Order of two Bloch levels at H in a body-centred cubic lattice with space group I432

A particle in the infinite continuum has H = −∇² + V, with

V = 3 C₁
C₁ = sin 3x sin 2y sin z − sin 3x sin y sin 2z + cyclic

Lengths are in units of a/2π and energies of (2πħ/a)²/2m, for a cube of side a. Reciprocal vectors G = (h, j, l) have integer entries with h + j + l even, and |G|² = h² + j² + l².

At Bloch vector k = (1, 0, 0), sector A is even under (x, y, z) → (−x, −y, z), and odd under (x, −z, y). Sector B is even under (−y, −x, −z) and (z, y, −x). Bound their lowest levels, E_A and E_B, and Δ = E_B − E_A. “+ cyclic” adds the two images, under x → y → z → x, of all the terms before it in its sum.

Bounds are rounded outwards (lower ones down, upper ones up), and each term in a sum's upper bound is rounded up. Percentages, and bounds on Δ for this V, come from the printed numbers.

Term by term V ≥ −(3×6) = −18, and subdividing the cell proves V ≥ v = −8.93.

Sector A has symmetrized waves of kinetic energy 1, 3, 5, …, of which eleven are needed.

function | kinetic energy t | mean square
f₁ = cos y − cos z | 1 | 1
f₂ = sin 2x sin 2y sin z + sin 2x sin y sin 2z | 9 | 1/4
f₃ = sin x sin 2y sin 2z | 9 | 1/8
f₄ = sin 3x sin y sin z | 11 | 1/8
f₅ = sin x sin 3y sin z + sin x sin y sin 3z | 11 | 1/4
f₆ = sin 3x sin 2y sin 2z | 17 | 1/8
f₇ = sin 2x sin 3y sin 2z + sin 2x sin 2y sin 3z | 17 | 1/4
f₈ = sin 3x sin 3y sin z + sin 3x sin y sin 3z | 19 | 1/4
f₉ = sin x sin 3y sin 3z | 19 | 1/8
f₁₀ = sin 2x sin 4y sin z + sin 2x sin y sin 4z | 21 | 1/4
f₁₁ = sin x sin 4y sin 2z + sin x sin 2y sin 4z | 21 | 1/4

C₁f₁ = −(1/2) f₂ + f₃ + f₄ − (1/2) f₅ − f₆ + (1/2) f₇ + (1/2) f₈ − f₉ − (1/2) f₁₀ + (1/2) f₁₁
Vf₁ = −1.5 f₂ + 3 f₃ + 3 f₄ − 1.5 f₅ − 3 f₆ + 1.5 f₇ + 1.5 f₈ − 3 f₉ − 1.5 f₁₀ + 1.5 f₁₁

So f₁ has energy θ = 1, and squared couplings (after normalization) w₂ = 1.5²/4 = 0.5625, w₃ = 3²/8 = 1.125, w₄ = 3²/8 = 1.125, w₅ = 1.5²/4 = 0.5625, w₆ = 3²/8 = 1.125, w₇ = 1.5²/4 = 0.5625, w₈ = 1.5²/4 = 0.5625, w₉ = 3²/8 = 1.125, w₁₀ = 1.5²/4 = 0.5625 and w₁₁ = 1.5²/4 = 0.5625. Orthogonal to f₁, H ≥ t + v ≥ 3 − 8.93 = −5.93. By the Schur complement, any E below −5.93 with Σ w/(t + v − E) ≤ θ − E is a lower bound. At E = −5.94 the sum is 1.6875/6.01 + 1.6875/8.01 + 1.6875/14.01 + 1.6875/16.01 + 1.125/18.01 ≤ 0.281 + 0.211 + 0.121 + 0.106 + 0.063 = 0.782, and θ − E = 6.94, so E_A ≥ −5.94. Temple's inequality gives nothing from f₁, since −5.93, the bound on the sector's second level, doesn't exceed θ. V averages 0 in f₃, so f₁ + u f₃ has energy (1 + 0.75 u + 1.125 u²)/(1 + 0.125 u²), and u = −0.37 gives E_A ≤ 0.87.

Sector B starts at t = 1, 3, 5, …, of which two are needed.

function | t | mean square
g₁ = cos x + cos y + cos z | 1 | 3/2
g₂ = sin 4x sin 2y sin z − sin 4x sin y sin 2z + cyclic | 21 | 3/4

C₁g₁ = (1/2) g₂
Vg₁ = 1.5 g₂

Here θ = 1, and w₂ = 1.5²/2 = 1.125. E must stay below 3 − 8.93 = −5.93. At E = −5.94 the sum is 1.125/18.01 ≤ 0.063, and θ − E = 6.94, so E_B ≥ −5.94. Temple fails, as −5.93 ≤ θ. V averages 0 in g₂, so g₁ + u g₂ has energy (1 + 1.5 u + 10.5 u²)/(1 + 0.5 u²), and u = −0.075 gives E_B ≤ 0.95.

So far −6.81 ≤ Δ ≤ 6.89, which leaves the order open. Now let P project on a sector's n functions of least kinetic energy, listed above or not. Ritz's upper bound ignores the rest. Schur's lower bound keeps the couplings to them, but lowers V to −8.93 among them. Aronszajn's lowers W = V + 8.93 ≥ 0 to WP(PWP)⁻¹PW, and also bounds the second level, which Temple's inequality needs.

sector | n | Ritz (upper) | Schur | Aronszajn | Temple | (upper − best lower)/splitting | time
A | 1 | 1.00 | −5.94 | −5.94 | no bound | 1069% | 2 ms
A | 5 | 1.00 | −1.55 | −1.09 | no bound | 322% | 2 ms
A | 12 | 0.61 | 0.02 | 0.08 | −7.87 | 82% | 3 ms
A | 30 | 0.314 | 0.281 | 0.284 | −0.225 | 4.6% | 6 ms
A | 74 | 0.2943 | 0.2895 | 0.2896 | 0.1619 | 0.72% | 14 ms
A | 165 | 0.290391 | 0.290357 | 0.290357 | 0.288660 | 0.0052% | 57 ms
A | 278 | 0.2903623 | 0.2903603 | 0.2903603 | 0.2902248 | 0.00031% | 0.2 s
B | 1 | 1.00 | −5.94 | −5.94 | no bound | 1069% | 2 ms
B | 3 | 1.00 | 0.06 | 0.06 | no bound | 145% | 2 ms
B | 7 | 1.00 | 0.88 | 0.89 | 0.39 | 17% | 2 ms
B | 16 | 0.94029 | 0.93940 | 0.93943 | 0.92627 | 0.13% | 3 ms
B | 37 | 0.93976 | 0.93957 | 0.93957 | 0.93505 | 0.029% | 6 ms
B | 82 | 0.93960029 | 0.93959976 | 0.93959977 | 0.93957631 | 8.0×10⁻⁵% | 12 ms

Hence 0.64923747 ≤ Δ ≤ 0.64923999, and A is lower. Among all the levels at this k (uncertified), E_B is band 6.

First-order perturbation theory gives Δ = 0, missing the splitting. Second order gives 1 − 1.6875/8 − 1.6875/10 − 1.6875/16 − 1.6875/18 − 1.125/20 ≈ 0.36484 for A, which is provably too high, by about 11% of |Δ|. For B it gives 1 − 1.125/20 ≈ 0.94375, which is provably too high, by about 0.64% of |Δ|.

With λV in place of V, the two unrounded second-order sums predict Δ ≈ 0.5789 λ².

λ | predicted | certified Δ
−1 | 0.579 | [0.649, 0.650]
0.25 | 0.0362 | [0.0364, 0.0365]
0.5 | 0.145 | [0.149, 0.150]
1 | 0.579 | [0.649, 0.650]
2 | 2.32 | [2.99, 3.00]
4 | 9.26 | [9.59, 9.61]